Electrons at fillings 1/6, 1/3 and 1/2 of graphene's N = 1 Landau level, with Yukawa repulsion

Spin-polarized electrons on the infinite plane are confined to graphene's N = 1 Landau level, with ν particles per flux quantum. Lengths are in magnetic lengths ℓ, and energies in e²/ℓ. The pair potential is v(r) = exp(−1.5r)/r, with transform v̂(k) = 2π/√(k² + 2.25). The level's form factor is F = 1 − (1/4)x, with x = k². We bound ε, the least interaction energy per particle less the uniform mean field, in this projected model.

Bounds are rounded outwards: lower ones and their terms down, and upper ones (the trial states' energies) up. Gaps and percentages come from the printed numbers.

The guiding centres Rⱼ have a structure factor s = ⟨|Σⱼ exp(ik·Rⱼ)|²⟩/N ≥ 0, averaged over angles and without the mean density's peak. Write x = k² and [f] = ∫s f exp(−x/2) dx. A particle has on average aₘ = 2ν − 2(−1)ᵐ + [Lₘ] ≥ 0 partners of relative angular momentum m, with Laguerre's Lₘ(x). The statistics make aₘ = 0 for even m. With U = (1 − (1/4)x)² v̂/(4π), ε = ε₀ + [U]/2, where ε₀ = −½∫U exp(−x/2) dx = −0.136682, rounded down. Since s ≥ 0, any W ≤ U has [W] ≤ [U]. A certificate is a W whose moment the constraints bound from below. Interval arithmetic proves each inequality for all x > 0.

Those are the pair constraints. For three-fermion operators O, ⟨O†O + OO†⟩ ≥ 0 gives matrix conditions on the same unknowns. T2 is for a pair with odd m and a hole with angular momentum j about it, up to some m + j. Its diagonal is aₘ/4 + [ψ] ≥ 1, where ψ = 2(i!/(i + l)!) xˡ Lᵢ⁽ˡ⁾(x)² exp(−x/2), i = min(m, j) and l = |m − j|. T1 is for three particles, up to some total angular momentum, and starts with 3a₁ + a₃ ≥ 16 − 16/(3ν).

ν = 1/6. Use T2 for m = 3 and j = 5, with ψ = (1/10)x²(10 − 10x + (5/2)x² − (1/6)x³)² exp(−x/2).
W = 0.1735L₀ + 0.0776L₁ + 0.0345L₂ + 0.0055L₃ + 0.0016ψ = 0.2911 − 0.1631x + 0.051x²/2 − 0.0055x³/6 + 0.0016ψ ≤ U

x | 0.5 | 1 | 1.6 | 4 | 7.3 | 10 | 14
U | 0.2308 | 0.1560 | 0.0917 | 0 | 0.1101 | 0.3214 | 0.7752
W | 0.2168 | 0.1531 | 0.0917 | −0.0118 | 0.1092 | 0.2982 | 0.7613

So [W] = 0.2514 − 0.5822ν + 0.0776a₁ + 0.0051a₃ + 0.0016(a₃/4 + [ψ] − 1), and ε ≥ −0.136682 + 0.077183 = −0.059499.

ν = 1/3. Use T2 for m = 1 and j = 2, with ψ = x(2 − x)² exp(−x/2). The optimum with pair constraints alone violates it, with a₁/4 + [ψ] = 0.851.
W = 0.1574L₀ + 0.06865L₁ + 0.0276L₂ + 0.0023L₃ + 0.007ψ = 0.25595 − 0.13075x + 0.0345x²/2 − 0.0023x³/6 + 0.007ψ ≤ U

x | 0.5 | 1 | 2.3 | 5.1 | 7 | 11.8 | 15
U | 0.2308 | 0.1560 | 0.0423 | 0.0139 | 0.0925 | 0.5072 | 0.9104
W | 0.2010 | 0.1463 | 0.0423 | 0.0137 | 0.0915 | 0.5069 | 0.8920

So [W] = 0.2351 − 0.5119ν + 0.0669a₁ + 0.0023a₃ + 0.007(a₁/4 + [ψ] − 1), and ε ≥ −0.13669 + 0.03223 = −0.10446.

ν = 1/2. Use T2 for m = 1 and j = 4, with ψ = (1/12)x³(4 − x)² exp(−x/2). The optimum with pair constraints alone violates it, with a₁/4 + [ψ] = 0.567.
W = 0.163L₀ + 0.09425L₁ + 0.037L₂ + 0.029L₃ + 0.01L₄ − 0.001L₆ + 0.029ψ = 0.33225 − 0.28925x + 0.169x²/2 − 0.049x³/6 − 0.005x⁴/24 + 0.006x⁵/120 − 0.001x⁶/720 + 0.029ψ ≤ U

x | 0.5 | 1 | 2 | 3 | 4 | 5.5 | 7 | 10
U | 0.2308 | 0.1560 | 0.0606 | 0.0136 | 0 | 0.0253 | 0.0925 | 0.3214
W | 0.2106 | 0.1324 | 0.0530 | 0.0133 | −0.0032 | 0.0192 | 0.0489 | −0.1629

So [W] ≥ 0.02291 + 0.029(a₁/4 + [ψ] − 1) + 0.029(3a₁ + a₃ − 16/3), and ε ≥ −0.13669 + 0.01145 = −0.12524.

Upper bounds come from Hartree–Fock states. Uniform occupation gives νε₀, and each density wave adds its direct energy less its exchange. Laughlin's 1/p state has aₘ = 0 for m < p, so its energy is at most the largest that the constraints then allow. Each crystal starts as named and is iterated towards self-consistency, which changes its pattern where marked. Two crystals that converged poorly are left out.

State | ν = 1/6 | ν = 1/3 | ν = 1/2
uniform occupation | −0.02278 | −0.0455 | −0.0683
stripes | −0.04859 (period 4.4) | −0.0795 (period 3.9) | −0.0971 (period 3.8)
triangular Wigner crystal | −0.05462 | −0.0892 | −0.1004
Laughlin fluid | −0.05183 (1/5 with quasiholes) | −0.0920 (1/3) | –
triangular crystal of 2-particle bubbles | – | −0.0637 | −0.0931
triangular crystal of 3-particle bubbles | – | – | −0.0922 (partly rearranged)
domains of Laughlin's 1/3 and 2/3 | – | – | −0.0883

Optimized lower bounds follow, first from the pair constraints up to a given m, and last with one group of them left out.

Constraints | ν = 1/6 | ν = 1/3 | ν = 1/2 | Time
s ≥ 0 alone | −0.13669 | −0.1367 | −0.1367 | –
m ≤ 1 | −0.10577 | −0.1276 | −0.1367 | 0.03 s
m ≤ 3 | −0.05943 | −0.1055 | −0.1367 | 0.03 s
m ≤ 5 | −0.05594 | −0.1055 | −0.1367 | 0.04 s
m ≤ 7 | −0.05543 | −0.1055 | −0.1331 | 0.05 s
m ≤ 11 | −0.05537 | −0.1048 | −0.1329 | 0.09 s
m ≤ 15 | −0.05537 | −0.1045 | −0.1329 | 0.1 s
m ≤ 19 | −0.05536 | −0.1045 | −0.1329 | 0.2 s
pairs and T1 to 15 | −0.05536 | −0.1045 | −0.1238 | 0.2 s
pairs and T2 to 4 | −0.05536 | −0.1036 | −0.1317 | 0.1 s
pairs and T2 to 10 | −0.05536 | −0.1010 | −0.1175 | 0.3 s
pairs and T1 to 15 and T2 to 16 | −0.05534 | −0.1008 | −0.1169 | 1 s
m ≤ 19 without the statistics' zeros | −0.05537 | −0.1053 | −0.1351 | –
m ≤ 19 without aₘ ≥ 0 | −0.13050 | −0.1318 | −0.1330 | –

With gaps relative to the best trial state's gain over uniform occupation:
At ν = 1/6, −0.05534 ≤ ε ≤ −0.05462 (2.3%); T1 and T2 close 2.7% of the gap that pairs leave.
At ν = 1/3, −0.1008 ≤ ε ≤ −0.0920 (19%); T1 and T2 close 30% of the gap that pairs leave.
At ν = 1/2, −0.1169 ≤ ε ≤ −0.1004 (51%); T1 and T2 close 49% of the gap that pairs leave.

The first amplitudes at the relaxations' optima are uncertified, and 0 means under 0.0005.

m | 1 | 3 | 5 | 7
pseudopotential Vₘ | 0.0851 | 0.0108 | 0.00179 | 0.000445
ν = 1/6: aₘ with pair constraints | 0 | 0 | 0 | 0
with T1 and T2 | 0 | 0 | 0 | 0
in the best trial state | 0.002 | 0.05 | 0.29 | 0.81
ν = 1/3: aₘ with pair constraints | 0 | 0.38 | 4.97 | 0.87
with T1 and T2 | 0 | 1.42 | 2.55 | 1.43
ν = 1/2: aₘ with pair constraints | 0.17 | 4.63 | 1.59 | 0
with T1 and T2 | 0.71 | 3.20 | 2.05 | 1.23
in the best trial state | 1.17 | 2.58 | 1.99 | 1.50